Lattice gas on the breathing kagome lattice, with V₁, V₂, V₃ and V₄′

The infinite breathing kagome lattice has sites (0,0), (2,0), (0,2), repeated with periods (5,0) and (0,5), with metric R² = x² + xy + y². Each site has an occupation n = 0 or 1, and H = Σ V nᵢnⱼ, counting each pair once, with couplings labelled by symmetry class.

class | R² | example | pairs per site
1 | 4 | (0,0) to (2,0) | 1
2 | 9 | (−3,0) to (0,0) | 1
3 | 19 | (−3,0) to (0,2) | 2
4′ | 25 | (0,2) to (5,2) | 1

Bound the least energy per site E₀ at each density θ from 0 to 1/2, for (V₁, V₂, V₃, V₄′) = (4, −2, 1, −1), (20, 2, 6, 5), (12, 12, 11, 5) and (12, 4, 2, 3).

With spatial averages θ = ⟨n⟩ and P = ⟨nᵢnⱼ⟩, the energy per site is E = V₁P₁ + V₂P₂ + 2V₃P₃ + V₄′P₄′. An inequality that holds in every state of a small cluster can be averaged over all the cluster's symmetry images. That makes it a linear constraint on these moments in any configuration, periodic or not. Below, a, b, c, … are the values on a cluster's sites, in order, and brackets give the classes of their pairs. Coexisting domains of two structures attain the chord between their points (θ, E). Kanamori's method proves a chord to be E₀ by writing E minus the chord as a sum of nonnegative terms.

For (4, −2, 1, −1), E = 4P₁ − 2P₂ + 2P₃ − P₄′. A search of periodic cells suggests these structures, with moments (θ, P₁, P₂, P₃, P₄′):
I: the empty lattice; (0, 0, 0, 0, 0); E = 0
II: particles only where x − y ≡ 0 mod 3 (9-site cell); (1/3, 0, 1/3, 0, 0); E = −2/3
III: vacancies only where x − y ≡ 0 mod 3 (9-site cell); (2/3, 1/3, 2/3, 1/3, 1/3); E = 1/3

On the triangle a (2,0), b (5,0), c (0,5) [ab in class 2; ac in 3; bc in 4′], the integer N = a−b+c has ⟨N⟩ = θ and ⟨N²⟩ = 3θ − 2P₂ + 2P₃ − 2P₄′, so N(N−1) ≥ 0 gives L₁ = θ − P₂ + P₃ − P₄′ ≥ 0.
Chord I–II is exact, as E + 2θ = 2L₁ + 4P₁ + P₄′ ≥ 0.
On (−3,0), (0,0) [in class 2], L₂ = ⟨a(1−b)⟩ = θ − P₂ ≥ 0.
On the equilateral triangle a (5,0), b (0,2), c (2,5) [all pairs in class 3], (a+b+c−1)(a+b+c−2) ≥ 0 gives L₃ = 1 − 3θ + 3P₃ ≥ 0.
On (0,0), (2,0), (0,2) [all pairs in class 1], (a+b+c−1)(a+b+c−2) ≥ 0 gives L₄ = 1 − 3θ + 3P₁ ≥ 0.
Chord II–III is exact, as E − (3θ − 5/3) = L₁ + L₂ + (1/3)L₃ + (4/3)L₄ ≥ 0.

So at chemical potential μ the ground state has θ = 1/3 for −2 < μ < 3. A linear program at fixed θ also bounds E₀, starting from the range that the one-site moment leaves each term alone (Fréchet's inequalities). The table gives its bound at the θ of II as larger clusters are admitted, and the gap there, relative to the 1 by which II beats a random arrangement with the same θ, which has E = 1/3.

θ | 1/3 | gap
each term alone (Fréchet) | −1 | 33%
plus L on ≤ 3 sites | −2/3 | 0

For (20, 2, 6, 5), E = 20P₁ + 2P₂ + 12P₃ + 5P₄′. The candidates are:
I: θ = 0, E = 0
IV: particles only where 2x + y ≡ 0 mod 10 (6-site cell); (1/6, 0, 0, 0, 0); E = 0
II: θ = 1/3, E = 2/3
V: particles only where x − y ≡ 0, 2, 5, 8, 12, 17 mod 20 (12-site cell); (1/2, 1/6, 1/3, 1/6, 1/6); E = 41/6

Chord I–IV is exact, as E = 20P₁ + 2P₂ + 12P₃ + 5P₄′ ≥ 0.
On a (2,0), b (5,0), c (0,2), d (5,2), e (0,5), f (2,5) [ac, bd, ef in 1; ab, ce, df in 2; ad, ae, bc, bf, cf, de in 3; af, be, cd in 4′], N = a+b+c+d+e+f has ⟨N⟩ = 6θ and ⟨N²⟩ = 6θ + 6P₁ + 6P₂ + 12P₃ + 6P₄′, so (N−1)(N−2) ≥ 0 gives L₅ = 1 − 6θ + 3P₁ + 3P₂ + 6P₃ + 3P₄′ ≥ 0.
Chord IV–II is exact, as E − (4θ − 2/3) = (2/3)L₅ + 18P₁ + 8P₃ + 3P₄′ ≥ 0.
On (0,0), (−5,2), (0,2) [ac in 1; ab in 3; bc in 4′], (a+b+c−1)(a+b+c−2) ≥ 0 gives L₆ = 1 − 3θ + P₁ + P₃ + P₄′ ≥ 0.
On the sites of L₅, N = a+b+c+d+e+f has ⟨N⟩ = 6θ and ⟨N²⟩ = 6θ + 6P₁ + 6P₂ + 12P₃ + 6P₄′, so (N−2)(N−3) ≥ 0 gives L₇ = 1 − 4θ + P₁ + P₂ + 2P₃ + P₄′ ≥ 0.
Chord II–V is exact, as E − (37θ − 35/3) = (5/3)L₃ + 5L₄ + 3L₆ + 2L₇ ≥ 0.
So θ = 1/6 for 0 < μ < 4 and θ = 1/3 for 4 < μ < 37.

For (12, 12, 11, 5), E = 12P₁ + 12P₂ + 22P₃ + 5P₄′. The candidates are:
I: θ = 0, E = 0
IV: θ = 1/6, E = 0
VI: particles only where x ≡ 2 mod 5 (3-site cell); (1/3, 0, 0, 0, 1/3); E = 5/3
VII: particles only where 2x + y ≡ 0, 4, 5 mod 10 (6-site cell); (1/2, 1/6, 1/6, 1/6, 1/3); E = 28/3

Chord I–IV is exact, as E = 12P₁ + 12P₂ + 22P₃ + 5P₄′ ≥ 0.
Chord IV–VI is exact, as E − (10θ − 5/3) = (5/3)L₅ + 7P₁ + 7P₂ + 12P₃ ≥ 0.
On (0,−3), (−3,0), (0,0) [all pairs in class 2], (a+b+c−1)(a+b+c−2) ≥ 0 gives L₈ = 1 − 3θ + 3P₂ ≥ 0.
Chord VI–VII is exact, as E − (46θ − 41/3) = 4L₃ + (7/3)L₄ + 5L₇ + (7/3)L₈ ≥ 0.
So θ = 1/6 for 0 < μ < 10 and θ = 1/3 for 10 < μ < 46.

For (12, 4, 2, 3), E = 12P₁ + 4P₂ + 4P₃ + 3P₄′. The candidates are:
I: θ = 0, E = 0
IV: θ = 1/6, E = 0
VIII: particles only where 2x + y ≡ 0, 9 mod 10 (6-site cell); (1/3, 0, 0, 1/6, 0); E = 2/3
IX: particles only at (5,−3), (−3,0), (0,0), (5,0), (0,2), (2,5), with periods (10,0), (0,10) (12-site cell); (1/2, 1/6, 1/6, 1/3, 0); E = 4

Chord I–IV is exact, as E = 12P₁ + 4P₂ + 4P₃ + 3P₄′ ≥ 0.
Chord IV–VIII is exact, as E − (4θ − 2/3) = (2/3)L₅ + 10P₁ + 2P₂ + P₄′ ≥ 0.
Chord VIII–IX is exact, as E − (20θ − 6) = (10/3)L₄ + 2L₇ + (2/3)L₈ + P₄′ ≥ 0.
So θ = 1/6 for 0 < μ < 4 and θ = 1/3 for 4 < μ < 20.

The searches whose results were kept took under 0.01 s, with candidate clusters and inequalities already listed.